Proving the ground-state spin of an octahedral d⁴ complex as the hopping varies

The cluster has seven orbitals and eight electrons, with model parameters in eV:
- ion A: orbitals xz, yz, xy, z² and x²−y² at ε = −4, with z² and x²−y² raised by 0.5; U = 3, J = 0.5
- ligand L: orbitals z² and x²−y² at ε = 0; no interaction
Each atom has Σ εᵢnᵢ + U Σ nᵢ↑nᵢ↓, plus Kanamori's (U − 5J/2)nᵢnⱼ − 2J Sᵢ·Sⱼ + J(c†ᵢ↑c†ᵢ↓cⱼ↓cⱼ↑ + h.c.) for each pair of its orbitals. The hopping −t Σσ (c†ᵢσ cⱼσ + h.c.) has t = 1.7 for A(z²)–L(z²) and A(x²−y²)–L(x²−y²). Ligand orbitals are named after the d orbitals whose symmetry they share.

Let H(λ) be this Hamiltonian with every hopping multiplied by λ. E(S) is the finite model's lowest energy with eight electrons and total spin S. Which spin is lowest at each point of 1.2 ≤ λ ≤ 2.4?

Lower bounds are rounded down, intervals where the spin is proved are rounded inwards, and those that contain a crossing outwards. Percentages come from the printed intervals.

Values on a grid prove nothing in between, but each E is a minimum of functions linear in λ, and so is concave. It therefore lies above the chord through any two lower bounds, between their points, and below the straight line ⟨H(λ)⟩ of any one trial state, whose slope is that state's hopping energy per unit λ. The lower bounds below come from verified Cholesky factorizations (the numbers of multiplets are 588 for S = 1 and 140 for S = 2; 0.8 s in all), and the lines from the lowest state at each point, rounded upwards.

λ | E(1) ≥ | line above E(1) | E(2) ≥ | line above E(2) | other spins ≥
1.2 | −8.1389 | −2.6476 − 4.5759λ | −9.0065 | −4.9413 − 3.3875λ | −7.0987
1.8 | −11.1333 | −1.543 − 5.3278λ | −11.2257 | −4.1057 − 3.9554λ | −10.0905
1.87 | −11.5084 | −1.4293 − 5.3898λ | −11.5042 | −4.0175 − 4.0035λ | −10.4657
2.4 | −14.4687 | −0.6593 − 5.7538λ | −13.7073 | −3.4124 − 4.2895λ | −13.4282

The lines above E(2) from λ = 1.2 and 1.8 meet at λ ≈ 1.47139, at a height of −9.9256. The nearest rival chord, under E(1), is at −9.4933 there and clears both ends too, so S = 2 on that whole interval. Between λ = 1.8 and 1.87, the chord under E(1) minus the line −4.1057 − 3.9554λ above E(2) goes from 0.09212 to −0.006102, which gives S = 2 from 1.8 up to 1.865. Between λ = 2.4 and 1.87, the chord under E(2) minus the line −0.6593 − 5.7538λ above E(1) goes from 0.76112 to −0.085294, which gives S = 1 from 2.4 down to 1.924. The points were chosen one at a time, each near the middle of a long stretch that was still open. Using every interval's chords and the lines from its two ends, they decide this much:

point added | proved | share of the range left open
1.2 and 2.4 | S = 2 on (1.2, 1.65); S = 1 on (1.99, 2.4) | 28%
1.8 | S = 2 on (1.2, 1.857); S = 1 on (1.878, 2.4) | 1.8%
1.87 | S = 2 on (1.2, 1.86678); S = 1 on (1.86715, 2.4) | 0.031%

The quintet and the triplet cross somewhere in 1.86678 ≤ λ ≤ 1.86715. At λ = 1.87 their lines' slopes are −4.0035 and −5.3898, so raising λ favours the triplet.